Building the Kantorovich potential of six electrons on 11 sites of a triangular lattice

A finite lattice model has six electrons, at most one per site. Along two unit vectors at 60°, the sites are A (4,0), B (0,1), C (2,1), D (3,1), E (0,2), F (1,2), G (2,2), H (3,2), J (0,3), K (1,3), L (3,3):

         A
  B   C D
   E F G H
    J K   L

The Coulomb pair energy 100/r is rounded to w = 100, 58, 50, 38, 33, 29, 28, 23 at squared distances r² = 1, 3, 4, 7, 9, 12, 13, 19. The mean occupations are ρ = A 0.25, B 0.45, C 0.45, D 0.3, E 0.85, F 0.85, G 0.5, H 0.3, J 0.95, K 0.85, L 0.25. A plan is a mixture of configurations (lists of occupied sites) with these means, and V is the least mean repulsion of any plan. No quantum state with these occupations has less.

The pair energies are
   B  C   D   E   F   G   H   J   K   L
A 28 58 100  29  38  50  58  28  33  38
B    50  33 100  58  38  28  50  38  23
C       100  58 100 100  58  50  58  38
D            38  58 100 100  38  50  50
E               100  50  33 100  58  28
F                   100  50 100 100  38
G                       100  58 100  58
H                            38  58 100
J                               100  33
K                                    50

Given any potential u on the sites, call a configuration's repulsion minus its sum of u its net energy. If c is the lowest of the 462 net energies, averaging gives V ≥ c + Σ u_i ρ_i. Start from the Hartree potential Σ_{j≠i} w_ij ρ_j, rounded: u = A 232, B 287, C 375, D 338, E 361, F 438, G 417, H 314, J 367, K 376, L 241. The lowest is BDFGJL, with c = 835 − 287 − 338 − 438 − 417 − 367 − 241 = −1253, so V ≥ −1253 + 2167.65 = 914.65.

If every lowest configuration has at most k electrons in a set S, but ρ(S) > k, raising u on S by δ gains δ(ρ(S) − k), until a fuller configuration ties. Each step scans many sets for an S with a large gain. It lists the configurations that are lowest, then one that ties with them soonest and its present net energy.
1. S = EFGJK has ρ = 4 but gets 3 from BDFGJL. DEFGJL has 4 there, at 949 − 338 − 361 − 438 − 417 − 367 − 241 = −1213, so δ = 40. Now u = (232, 287, 375, 338, 401, 478, 457, 314, 407, 416, 241), c = −1373, V ≥ 954.65.
2. S = BCEFJK has ρ = 4.4 but gets 3 from BDFGJL, DEFGJL. BDFGJK has 4 there, at 1021 − 287 − 338 − 478 − 457 − 407 − 416 = −1362, so δ = 11. Now u = (232, 298, 386, 338, 412, 489, 457, 314, 418, 427, 241), c = −1406, V ≥ 970.05.
3. S = EFHJK has ρ = 3.8 but gets at most 3 from BDFGJK, BDFGJL, DEFGJL. BCFHJK has 4 there, at 936 − 298 − 386 − 489 − 314 − 418 − 427 = −1396, so δ = 10. Now u = (232, 298, 386, 338, 422, 499, 457, 324, 428, 437, 241), c = −1436, V ≥ 978.05.
4. S = ABEKL has ρ = 2.65 but gets 2 from BCFHJK, BDFGJK, DEFGJL. ABFGJK has 3 there, at 919 − 232 − 298 − 499 − 457 − 428 − 437 = −1432, so δ = 4. Now u = (236, 302, 386, 338, 426, 499, 457, 324, 428, 441, 245), c = −1444, V ≥ 980.65.
5. S = BEFJKL has ρ = 4.2 but gets at most 4 from ABFGJK, ACEGJK, BCFHJK, BDFGJK, CEGJKL, DEFGJL. DEFJKL has 5 there, at 941 − 338 − 426 − 499 − 428 − 441 − 245 = −1436, so δ = 8. Now u = (236, 310, 386, 338, 434, 507, 457, 324, 436, 449, 253), c = −1476, V ≥ 982.25.
6. S = ABCDEFJ has ρ = 4.1 but gets at most 4 from ABFGJK, BCFHJK, BDFGJK, CEGJKL, DEFGJL, DEFJKL. BDEFGJ has 5 there, at 1021 − 310 − 338 − 434 − 507 − 457 − 436 = −1461, so δ = 15. Now u = (251, 325, 401, 353, 449, 522, 457, 324, 451, 449, 253), c = −1536, V ≥ 983.75.
7. S = BCEFGJKL has ρ = 5.15 but gets 5 from ABFGJK, BCFHJK, BDEFGJ, BDFGJK, DEFGJL, DEFJKL. BCEGJK has 6 there, at 1008 − 325 − 401 − 449 − 457 − 451 − 449 = −1524, so δ = 12. Now u = (251, 337, 413, 353, 461, 534, 469, 324, 463, 461, 265), c = −1596, V ≥ 985.55.
8. S = AEH has ρ = 1.4 but gets at most 1 from ABFGJK, BCEGJK, BCFHJK, BDEFGJ, BDFGJK, DEFGJL, DEFJKL. AEFGJK has 2 there, at 1044 − 251 − 461 − 534 − 469 − 463 − 461 = −1595, so δ = 1. Now u = (252, 337, 413, 353, 462, 534, 469, 325, 463, 461, 265), c = −1597, V ≥ 985.95.
9. S = ABCDEFGHKL has ρ = 5.05 but gets 5 from ABFGJK, AEFGJK, AEFGJL, BCEGJK, BCFHJK, BDEFGJ, CEFHJK, DEFGJL, DEFJKL. ABEFGK has 6 there, at 920 − 252 − 337 − 462 − 534 − 469 − 461 = −1595, so δ = 2. Now u = (254, 339, 415, 355, 464, 536, 471, 327, 463, 463, 267), c = −1607, V ≥ 986.05.

The lowest configurations can now be mixed into ρ, and such a plan attains the bound:
probability | configuration | repulsion | sum of u
0.3 | CEFHJK | 1061 | 2668
0.2 | DEFJKL | 941 | 2548
0.15 | ABFGJK | 919 | 2526
0.15 | BCEGJK | 1008 | 2615
0.1 | BDEFGJ | 1021 | 2628
0.05 | ABEFGK | 920 | 2527
0.05 | AEFGJL | 848 | 2455
Hence V = 0.3·1061 + 0.2·941 + 0.15·919 + 0.15·1008 + 0.1·1021 + 0.05·920 + 0.05·848 = 986.05, which is 97.23 below the mean field, Σ_{i<j} w_ij ρ_i ρ_j = 1083.28. Relative to that 97.23, the gap was 73% initially, 16% after step 2, 3.9% after step 5, 0.51% after step 7 and 0.10% after step 8.

An error in the potential leaves the bound valid, at this price:
change | a lowest configuration | change in c | change in Σ u_i ρ_i | loss
u_J + 5 | ABFGJK | −5 | 4.75 | 0.25
u_J − 5 | ABEFGK | 0 | −4.75 | 4.75
u_F + 5 | ABEFGK | −5 | 4.25 | 0.75
u_F − 5 | BCEGJK | 0 | −4.25 | 4.25
u_G + 5 | ABEFGK | −5 | 2.5 | 2.5
u_G − 5 | BCFHJK | 0 | −2.5 | 2.5
u_C + 5 | BCEGJK | −5 | 2.25 | 2.75
u_C − 5 | ABEFGK | 0 | −2.25 | 2.25